Which of P, Q, G, T1 and T2 are needed: 10 electrons in 8 orbitals of the molecule NOC1COS1 with its O2–C3 bond stretched to 3.45 Å

The molecule C₂H₅NO₂S (SMILES NOC1COS1, with its heavy atoms numbered from the left), with its O2–C3 bond stretched from 1.38 to 3.45 Å. Bond lengths in Å: N–O2 1.43; C3–H9 1.09. We keep 10 electrons in 8 localized RHF/6-31G orbitals, and freeze the other 46. Filled in the mean field: 1 = σ(O2–C3), 2 = σ(N–O2), 3 = s(O2), 4 = σ(C3–H9), 5 = p(O2). Empty: 6 = σ*(N–O2), 7 = σ*(O2–C3), 8 = σ*(C3–H9).

H = Σ h_pq E_pq + ½ Σ (pq|rs)(E_pq E_rs − δ_qr E_ps), where E_pq = a_p†a_q + b_p†b_q, and a and b annihilate up and down electrons. Our bounds are for this finite model, defined by these rounded integrals, with h_pq = h_qp, (pq|rs) = (qp|rs) = (rs|pq) and all others zero. Repulsion integrals under 12 were replaced by their mean field. All energies are in millihartree.
h11 = −4160, h22 = −4811, h33 = −5541, h44 = −2798, h55 = −5020, h66 = −4061, h77 = −3083, h88 = −1872, h12 = 34, h13 = −6, h14 = −39, h15 = 2, h17 = −1068, h18 = 160, h23 = −397, h24 = −1, h26 = 931, h27 = −38, h34 = −3, h36 = 33, h45 = 1, h47 = −15, h48 = −90, h67 = 8, h68 = 1, h78 = 230
(11|11) = 475, (11|22) = 435, (11|33) = 555, (11|44) = 241, (11|55) = 524, (11|66) = 439, (11|77) = 355, (11|88) = 232, (22|22) = 723, (22|33) = 543, (22|44) = 135, (22|55) = 574, (22|66) = 688, (22|77) = 288, (22|88) = 134, (33|33) = 833, (33|44) = 144, (33|55) = 751, (33|66) = 575, (33|77) = 332, (33|88) = 143, (44|44) = 696, (44|55) = 142, (44|66) = 134, (44|77) = 362, (44|88) = 637, (55|55) = 785, (55|66) = 584, (55|77) = 318, (55|88) = 141, (66|66) = 699, (66|77) = 294, (66|88) = 133, (77|77) = 389, (77|88) = 344, (88|88) = 640
(12|12) = 24, (13|13) = 94, (14|14) = 15, (15|15) = 26, (16|16) = 18, (17|17) = 169, (18|18) = 12, (23|23) = 44, (25|25) = 34, (26|26) = 210, (35|35) = 143, (36|36) = 69, (37|37) = 40, (47|47) = 30, (48|48) = 155, (56|56) = 28, (78|78) = 20
(11|14) = 14, (11|17) = 123, (11|18) = −21, (11|23) = 22, (11|26) = −122, (11|48) = 34, (11|78) = −17, (22|12) = −13, (22|17) = 168, (22|18) = −25, (22|23) = 56, (22|26) = −22, (22|27) = 14, (22|36) = −75, (22|78) = −24, (33|14) = 13, (33|17) = 241, (33|18) = −37, (33|23) = −16, (33|26) = −196, (33|36) = 55, (33|78) = −28, (44|14) = −20, (44|17) = −131, (44|18) = 36, (44|47) = 15, (44|48) = 22, (44|78) = 17, (55|14) = 12, (55|17) = 223, (55|18) = −34, (55|23) = 34, (55|26) = −183, (55|27) = 12, (55|78) = −26, (66|12) = −12, (66|17) = 174, (66|18) = −26, (66|23) = 36, (66|26) = −26, (66|27) = 14, (66|36) = −56, (66|78) = −25, (77|17) = −31, (77|26) = −46, (77|48) = 78, (88|14) = −23, (88|17) = −120, (88|18) = 36, (88|47) = 13, (88|48) = −19, (88|78) = 19
(12|13) = 23, (12|16) = −17, (12|37) = 15, (12|67) = −14, (13|16) = −14, (13|27) = 12, (13|37) = 61, (14|47) = −20, (14|48) = 19, (14|78) = −12, (15|57) = 16, (17|18) = −20, (17|23) = 14, (17|26) = −75, (17|48) = −40, (17|78) = −18, (18|48) = −13, (23|26) = −25, (23|36) = −50, (25|35) = 35, (25|56) = −27, (26|36) = −13, (35|56) = −23, (47|78) = 20

We want the energy E of the lowest singlet to within 2. In which order should the standard conditions be added, and which make others redundant? The variational 2-RDM (two-electron reduced density matrix) lower bound, or bootstrap, is a semidefinite program. Its unknowns are the one- and two-body moments (expectation values), and it minimizes ⟨H⟩ under conditions that the true state meets. The moments that it finds, the minimizer, need not be those of any state. They can be taken real, and averaged over spin rotations. They obey the sum rules ⟨N⟩ = 10, ⟨E_pq N⟩ = 10⟨E_pq⟩ and ⟨S²⟩ = 0, with ⟨b_p†a_q S₊⟩ = 0 since S₊ = Σ a_p†b_p annihilates a singlet. The usual conditions are ⟨O†O⟩ ≥ 0 for every O that removes two electrons (the P condition), adds two (Q) or moves one (G), and each splits into a singlet and a triplet block by the spin of O. We start with Q alone. We leave aside doublet T2, which is by far the largest block. At each step we try several further conditions, and keep the cheapest that meets the target, or else the cheapest that gains at least nine tenths as much as the best.

For orbital 1, say, α1 = a1†a1, β1 = b1†b1, α1′ = 1 − α1, n1 = E11, m1 = 2 − n1, S1 is its spin, and z1, s1 and d1 project on zero, single and double occupation. A configuration lists the number of electrons in each orbital. The upper bound comes from a truncated configuration-interaction (CI) trial state, here multireference CISD (up to two electrons moved from 22222000, 02222020 or 12222010), at −25873.630. Its main configurations, with their weights rounded down, are 22222000 73.5%, 02222020 15.8%, 12222010 5.9%, 20222200 1.1%, 02222011 0.70%, 11222110 0.56%. We build several such states with the help of full CI, which is affordable here, and pick one with a small error. Full CI also guides the search, by showing how much is left to gain. Numbers are computed in floating point unless they are called proved. Proved bounds are rounded outwards. Unproved energies and gains can be off by 1 in their last digit, as we round them so that they add up. Working uses the printed numbers, an expectation value given without working uses the unrounded moments, and a 0 may be a small number rounded.

Step 1. Q alone gives −29540.613, which leaves a gap of 3666.983. We show a few of the moments, rounded, in units of 10⁻³. We mostly pick ones that differ a lot from the trial state's, or that a test below depends on.
moment | meaning | trial state | minimizer
d6 | σ*(N–O2) doubly occupied | 19 | −1949
d8 | σ*(C3–H9) doubly occupied | 7 | −1887
n7 | electrons in σ*(O2–C3) | 409 | 1943
n6n8 | electrons in σ*(N–O2) times electrons in σ*(C3–H9) | 0 | 6518
S6·S8 | spin correlation of σ*(N–O2) and σ*(C3–H9) | 0 | −2129
E84 | an electron from σ(C3–H9) to σ*(C3–H9) | −45 | −400
E87 | an electron from σ*(O2–C3) to σ*(C3–H9) | −58 | −404
Against the trial state, the minimizer changes the terms of H that move no electrons by −3619.11. Among the others, it saves most on moving an electron from σ*(O2–C3) to σ*(C3–H9) (−139.88), then an electron from σ(C3–H9) to σ*(C3–H9) (−90.64), then an electron from σ(N–O2) to σ*(N–O2) (−77.87).

To find the numbered tests, we scan thousands of simple inequalities at the minimizer, and pick a few that it breaks, favouring short ones with a large estimated gain.

(1) This tests the spins and occupations of σ*(N–O2) and σ*(C3–H9) with the G operators u = a6†a8 and v = b6†b8.
⟨u†u⟩ = ⟨α6′α8⟩ = ⟨½ n8 − ¼ n6n8 − ⅓ S6·S8⟩ = ½(−887) − ¼(6518) − ⅓(−2129) ≈ −1363, which is already impossible
⟨v†v⟩ = ⟨β6′β8⟩ = ⟨½ n8 − ¼ n6n8 − ⅓ S6·S8⟩ = ½(−887) − ¼(6518) − ⅓(−2129) ≈ −1363, which is already impossible
⟨u†v⟩ = ⟨a6†b8†b6a8⟩ = ⟨−⅔ S6·S8⟩ = −⅔(−2129) ≈ 1419
For O = u − v, ⟨O†O⟩ = −1363 + (−1363) − 2(1419) = −5564, which is impossible. The trial state gives 25.2.

(2) This tests a diagonal element of P on σ*(C3–H9), with u = a8b8.
⟨u†u⟩ = ⟨α8β8⟩ = ⟨d8⟩ = −1887, which is impossible. The trial state gives 7.2.

Erdahl's T1 condition is ⟨O†O + OO†⟩ ≥ 0 for any sum O of products of three annihilators. The three-body terms cancel. T2 is like T1, but for products of a creator followed by two annihilators. Doublet or quartet limits O to that spin.
A condition's cost is its number of Lagrange multipliers: one for an equation or inequality, and r(r + 1)/2 for each spin block with r rows, which makes 6304 for P, Q and G. Its least eigenvalue is that of its matrix at the current minimizer, in the moments' units, with a row for each distinct product of operators. Its gain is the rise in the bound when we add it and solve again.
condition | cost | least eigenvalue | gain
singlet P | 666 | −1999 | 2564.552
triplet P | 406 | −500 | 2193.137
singlet G | 2080 | −5998 | 3637.057
triplet G | 2080 | −2999 | 2636.920
doublet T1 | 14196 | −1999 | 3517.747
quartet T1 | 1596 | −500 | 2233.441
quartet T2 | 25200 | −2999 | 3125.977
We keep singlet G, and the gap falls to 29.926.

Step 2.
moment | meaning | trial state | minimizer
z4 | σ(C3–H9) empty | 7 | 27
n6n7 | electrons in σ*(N–O2) times electrons in σ*(O2–C3) | 24 | 129
S4·S8 | spin correlation of σ(C3–H9) and σ*(C3–H9) | −2 | −14
S6·S7 | spin correlation of σ*(N–O2) and σ*(O2–C3) | −2 | −33
E84² | a pair from σ(C3–H9) to σ*(C3–H9) | −163 | −315
With K = n6 + n7 + n8 electrons excited, ⟨K(K − 1)⟩/⟨K⟩ would be 1 for double excitations alone. It is 0.97 in the trial state and 1.43 in the minimizer, whose excitations come in larger bunches.

(3) X = β4′ + α8 − α4′ takes integer values, so X(X − 1) ≥ 0.
⟨½X(X − 1)⟩ = ⟨α4′ − α4′β4′ − α4′α8 + β4′α8⟩ = 20 − 27 − 20 + 11 = −16, which is impossible. The trial state gives 0.2.

(4) This tests the amplitude for moving a pair from σ(C3–H9) to σ*(C3–H9) with the G operators u = b4†a8 and v = b8†a4.
⟨u†u⟩ = ⟨β4′α8⟩ = ⟨¼ m4n8 + ⅓ S4·S8⟩ = ¼(61) + ⅓(−14) ≈ 10.6
⟨v†v⟩ = ⟨α4β8′⟩ = ⟨1 − ½ m4 − ½ n8 + ¼ m4n8 + ⅓ S4·S8⟩ = 1000 − ½(40) − ½(34) + ¼(61) + ⅓(−14) ≈ 974
⟨u†v⟩ = ⟨−a8†b8†b4a4⟩ = ⟨−½ E84²⟩ = −½(−315) = 157.5
For O = 8u − v, ⟨O†O⟩ = 64(10.6) + 974 − 16(157.5) ≈ −868, which is impossible. The trial state gives 139.

condition | cost | least eigenvalue | gain
singlet P | 666 | −51 | 9.996
triplet P | 406 | −8.0 | 4.536
triplet G | 2080 | −41 | 19.613
doublet T1 | 14196 | −61 | 23.918
quartet T1 | 1596 | −14 | 9.236
quartet T2 | 25200 | −58 | 24.932
We keep doublet T1, and the gap falls to 6.008.

Step 3. The unit is now 10⁻⁴.
moment | meaning | trial state | minimizer
d6 | σ*(N–O2) doubly occupied | 185 | 217
m5 | holes in p(O2) | 8 | 80
m4n6 | holes in σ(C3–H9) times electrons in σ*(N–O2) | 0 | 190
E84² | a pair from σ(C3–H9) to σ*(C3–H9) | −1628 | −1784
E71E62 | electrons from σ(O2–C3) to σ*(O2–C3) and from σ(N–O2) to σ*(N–O2) | 1067 | 1365

(5) This tests the amplitude for moving a pair from σ(C3–H9) to σ*(C3–H9) with the P operators u = a8b8 and v = a4b4.
⟨u†u⟩ = ⟨α8β8⟩ = ⟨d8⟩ = 61
⟨v†v⟩ = ⟨α4β4⟩ = ⟨1 − m4 + z4⟩ = 10000 − 225 + 88 = 9863
⟨u†v⟩ = ⟨a8†b8†b4a4⟩ = ⟨½ E84²⟩ = ½(−1784) = −892
For O = 11u + v, ⟨O†O⟩ = 121(61) + 9863 + 22(−892) = −2380, which is impossible. The trial state gives 648.

(6) W = 2 S2·S6 + S6·S7 vanishes unless σ*(N–O2) has an unpaired electron. If only orbital 2 has one too, W ≥ −3/2, and if only 7 has, W ≥ −¾. If both have, W is ¾ in the quartet and −¾ ± ½√3 in the doublets. So, rounding down, W ≥ −(13/8) s6.
⟨(13/8) s6 + 2 S2·S6 + S6·S7⟩ = (13/8)(87) + 2(−72) + (−37) ≈ −40, which is impossible. The trial state gives 10.9.

condition | cost | least eigenvalue | gain
singlet P | 666 | −24 | 0.767
triplet P | 406 | −6.5 | 0.165
triplet G | 2080 | −38 | 1.763
quartet T1 | 1596 | −23 | 0.932
quartet T2 | 25200 | −46 | 2.177
The last addition has cut the gain of triplet P from 4.536 to 0.165. We keep quartet T2, and the gap falls to 3.831.

Step 4.
moment | meaning | trial state | minimizer
m2m4 | holes in σ(N–O2) times holes in σ(C3–H9) | 0 | 115
m4n6 | holes in σ(C3–H9) times electrons in σ*(N–O2) | 0 | 122
m4n7 | holes in σ(C3–H9) times electrons in σ*(O2–C3) | 92 | 149
E84² | a pair from σ(C3–H9) to σ*(C3–H9) | −1628 | −1727
E71E62 | electrons from σ(O2–C3) to σ*(O2–C3) and from σ(N–O2) to σ*(N–O2) | 1067 | 1304
Against the trial state, the minimizer changes the terms of H that move no electrons by +6.80. Among the others, it saves most on moving two electrons from σ(O2–C3) and σ(N–O2) to σ*(N–O2) and σ*(O2–C3) (−3.56), then a pair from σ(N–O2) to σ*(N–O2) (−2.11), then a pair from σ(C3–H9) to σ*(C3–H9) (−1.53).

(7) This tests the amplitude for moving a pair from σ(C3–H9) to σ*(C3–H9) with the G operators u = b4†a8, v = b7†a7 and w = b8†a4.
⟨u†u⟩ = ⟨β4′α8⟩ = ⟨¼ m4n8 + ⅓ S4·S8⟩ = ¼(326) + ⅓(−27) = 72.5
⟨v†v⟩ = ⟨α7β7′⟩ = ⟨½ n7 − d7⟩ = ½(4095) − 1652 = 395.5
⟨w†w⟩ = ⟨α4β8′⟩ = ⟨1 − ½ m4 − ½ n8 + ¼ m4n8 + ⅓ S4·S8⟩ = 10000 − ½(206) − ½(272) + ¼(326) + ⅓(−27) = 9833.5
⟨u†v⟩ = ⟨−a8†b7†b4a7⟩ = ⟨−⅙ E84n7 − ⅓ E74E87⟩ = −⅙(−361) − ⅓(100) ≈ 26.8
⟨u†w⟩ = ⟨−a8†b8†b4a4⟩ = ⟨−½ E84²⟩ = −½(−1727) = 863.5
⟨v†w⟩ = ⟨−a7†b8†b7a4⟩ = ⟨−⅙ E84n7 − ⅓ E74E87⟩ = −⅙(−361) − ⅓(100) ≈ 26.8
For O = 12u − v − w, ⟨O†O⟩ = 144(72.5) + 395.5 + 9833.5 − 24(26.8) − 24(863.5) + 2(26.8) ≈ −645, which is impossible. The trial state gives 549.

(8) This tests the spins and occupations of σ(C3–H9), σ*(O2–C3) and σ*(C3–H9) with the T1 operators u = a4a7b8, v = a4b7a8 and w = b4a7a8, writing (u,v) for ⟨u†v + vu†⟩.
(u,u) = ⟨α4α7β8 + α4′α7′β8′⟩ = ⟨½ m4 − ¼ m4n7 − ¼ m4n8 + ¼ n7n8 + ⅓ S4·S7 − ⅓ S4·S8 − ⅓ S7·S8⟩ = ½(206) − ¼(149) − ¼(326) + ¼(171) + ⅓(3) − ⅓(−27) − ⅓(−73) ≈ 61
(v,v) = ⟨α4β7α8 + α4′β7′α8′⟩ = ⟨½ m4 − ¼ m4n7 − ¼ m4n8 + ¼ n7n8 − ⅓ S4·S7 + ⅓ S4·S8 − ⅓ S7·S8⟩ = ½(206) − ¼(149) − ¼(326) + ¼(171) − ⅓(3) + ⅓(−27) − ⅓(−73) ≈ 41
(w,w) = ⟨β4α7α8 + β4′α7′α8′⟩ = ⟨½ m4 − ¼ m4n7 − ¼ m4n8 + ¼ n7n8 − ⅓ S4·S7 − ⅓ S4·S8 + ⅓ S7·S8⟩ = ½(206) − ¼(149) − ¼(326) + ¼(171) − ⅓(3) − ⅓(−27) + ⅓(−73) ≈ 10.7
(u,v) = ⟨−a7†b8†b7a8⟩ = ⟨⅔ S7·S8⟩ = ⅔(−73) ≈ −49
(u,w) = ⟨−a4†b8†b4a8⟩ = ⟨⅔ S4·S8⟩ = ⅔(−27) = −18
(v,w) = ⟨−a4†b7†b4a7⟩ = ⟨⅔ S4·S7⟩ = ⅔(3) = 2
For O = u + v + w, (O,O) = 61 + 41 + 10.7 + 2(−49) + 2(−18) + 2(2) = −17.3, which is impossible. The trial state gives 0.1.

condition | cost | least eigenvalue | gain
singlet P | 666 | −14 | 0.630
triplet P | 406 | −3.4 | 0.111
triplet G | 2080 | −7.0 | 0.505
quartet T1 | 1596 | −6.4 | 0.357
We keep singlet P, and the gap falls to 3.201.

Step 5.
moment | meaning | trial state | minimizer
m4n6 | holes in σ(C3–H9) times electrons in σ*(N–O2) | 0 | 113
m4n7 | holes in σ(C3–H9) times electrons in σ*(O2–C3) | 92 | 135
m4n8 | holes in σ(C3–H9) times electrons in σ*(C3–H9) | 308 | 341
n6n8 | electrons in σ*(N–O2) times electrons in σ*(C3–H9) | 2 | 125
E71E62 | electrons from σ(O2–C3) to σ*(O2–C3) and from σ(N–O2) to σ*(N–O2) | 1067 | 1279

(9) This tests the amplitude for moving an electron from σ(O2–C3) to σ*(O2–C3) with the T1 operators u = a4a7a8 and v = a1a4a8.
(u,u) = ⟨α4α7α8 + α4′α7′α8′⟩ = ⟨½ m4 − ¼ m4n7 − ¼ m4n8 + ¼ n7n8 + ⅓ S4·S7 + ⅓ S4·S8 + ⅓ S7·S8⟩ = ½(193) − ¼(135) − ¼(341) + ¼(203) + ⅓(4) + ⅓(−24) + ⅓(−69) ≈ −1.4, which is already impossible
(v,v) = ⟨α1α4α8 + α1′α4′α8′⟩ = ⟨½ n8 + ¼ m1m4 − ¼ m1n8 − ¼ m4n8 + ⅓ S1·S4 + ⅓ S1·S8 + ⅓ S4·S8⟩ = ½(287) + ¼(81) − ¼(261) − ¼(341) + ⅓(−8) + ⅓(−5) + ⅓(−24) ≈ 0.9
(u,v) = ⟨a7†a1α4′ − a7†a1α8⟩ = ⟨⅙ E71m4 − ⅙ E71n8 + ⅙ E74E41 + ⅙ E81E78⟩ = ⅙(2) − ⅙(39) + ⅙(6) + ⅙(19) = −2
For O = 2u + v, (O,O) = 4(−1.4) + 0.9 + 4(−2) = −12.7, which is impossible. The trial state gives 0.3.

condition | cost | least eigenvalue | gain
triplet P | 406 | 1.0 | 0.000
triplet G | 2080 | −1.8 | 0.040
quartet T1 | 1596 | −3.1 | 0.212
We keep quartet T1, and the gap falls to 2.989.

We stop here, at our limit of five steps.

The bound falls short of the target.

T2′ extends T2 by letting each of its two squares add its own single annihilators, on any of the same orbitals, to O.
We are left with singlet Q, triplet Q, singlet G, doublet T1, quartet T2, singlet P and quartet T1, which cost 44810 and leave 2.989. For comparison, P, Q and G leave 7.746, and all nine blocks leave 2.972. Adding all of T2′ to those, at a cost of 164856, would leave 1.524.

For the conditions that we kept, the Lagrange multipliers write H as a constant plus terms with nonnegative expectation values (a sum-of-squares certificate, too long to print). Rounding them and the trial state, checking in exact arithmetic and rounding the result outwards proves −25876.619 ≤ E ≤ −25873.629.
Evaluating the certificate in the trial state shows where the remaining gap is, rounded so as to add up: 0.547 in singlet Q, 0.008 in triplet Q, 1.278 in singlet G, 0.442 in doublet T1, 0.531 in quartet T2, 0.174 in singlet P and 0.009 in quartet T1. Full CI gives −25874.895, so 1.265 of the gap is the trial state's own error.